Rydberg blockade on a 9-site patch of the triangular lattice, at detuning Δ = 1

9 atoms sit on a triangular grid of spacing 1 (dots are empty):
 1   2   3   4
   5   6   7
 .   8   9   .
A radius of 1.3 blockades 16 pairs: 1–2, 1–5, 2–3, 2–5, 2–6, 3–4, 3–6, 3–7, 4–7, 5–6, 5–8, 6–7, 6–8, 6–9, 7–9, 8–9. No such pair may be doubly excited. In units of half the Rabi frequency, H = −Σ σˣᵢ − Δk on the allowed configurations, where k counts excited atoms and Δ = 1. Bound the lowest energy E₀.

Bounds, including those on Hψ/ψ, ⟨k⟩ and the cliques' levels, are rounded outwards (lower ones down, upper ones up). Widths come from the printed bounds.

Keeping the blockade only inside the cliques {1,2,5}, {3,4,7}, {6,8,9} enlarges the space, which can only lower the energy. Each clique is then a superatom whose drive grows as √size, with lowest level −(1 + √(1 + 4×3))/2 > −2.303, so E₀ ≥ −3×2.303 = −6.909.

Off-diagonal elements are ≤ 0, so E₀ ≥ min Hψ/ψ for any ψ > 0 (Barta). The N(k) configurations with k excitations leave at most F(k) atoms free to be excited. Take ψ = 0.77ᵏ. Then Hψ/ψ (last column) is lowest for an excited set that leaves the most free:
k | N | such a set | its free atoms | F | −k/0.77 − k − 0.77F ≥
0 | 1 | {} | {1…9} | 9 | −6.93
1 | 9 | {1} | {3,4,6,7,8,9} | 6 | −6.92
2 | 20 | {1,4} | {6,8,9} | 3 | −6.91
3 | 11 | {1,3,8} | {} | 0 | −6.9
So this ψ gives E₀ ≥ −6.93. From above, ψ = 0.85ᵏ weights the rows by N×0.7225ᵏ ≈ 1, 6.50, 10.4, 4.15. The unrounded weights give ⟨k⟩ ≥ 1.802, so E₀ ≤ −(1 + 2/0.85)⟨k⟩ ≤ −6.04.

Now let ψ be any function of k. Barta gives E₀ ≥ −6.91 if every ratio r(k) = ψ(k+1)/ψ(k) has F(k)r(k) ≤ 6.91 − k − k/r(k−1). Rounding each down:
  r(0) = 6.91/9 → 0.7677
  r(1) = (6.91 − 1 − 1/0.7677)/6 → 0.7679
  r(2) = (6.91 − 2 − 2/0.7679)/3 → 0.7684
and finally 6.91 − 3 − 3/0.7684 ≈ 0.0058 ≥ 0. This is a tridiagonal eigenproblem with squared off-diagonals (k+1)F(k) = 9, 12, 9. Rayleigh's upper bound replaces F(k) by its mean (k+1)N(k+1)/N(k), giving 9, 2²×20/9 ≈ 8.89, 3²×11/20 ≈ 4.95.

Barta's and Rayleigh's bounds, each optimized separately, with parameters counted after symmetry and widths relative to the 3.2568 that driving provably gains below −3:
  ψ(k), from the two tridiagonal eigenvalues (3 parameters): [−6.9084, −6.0785], 25%
  a factor per excited atom (5 parameters): [−6.9084, −6.2223], 21%
  × a function of k (7 parameters): [−6.6615, −6.2288], 13%
  × a factor per free atom (11 parameters): [−6.3223, −6.2559], 2.0%
  × pair factors at distance 2 in the blockade graph (16 parameters): [−6.3092, −6.2563], 1.6%
  eigenvector (all 41 configurations): [−6.2569, −6.2568]

Elsewhere ψ(k) gives [−1.94, −1.83] at Δ = −4, [−5.20, −4.54] at Δ = 0, [−9.01, −8.11] at Δ = 2 and [−60.45, −60.24] at Δ = 20. For large Δ the ends approach −3Δ − 9/Δ and −3Δ − 4.95/Δ.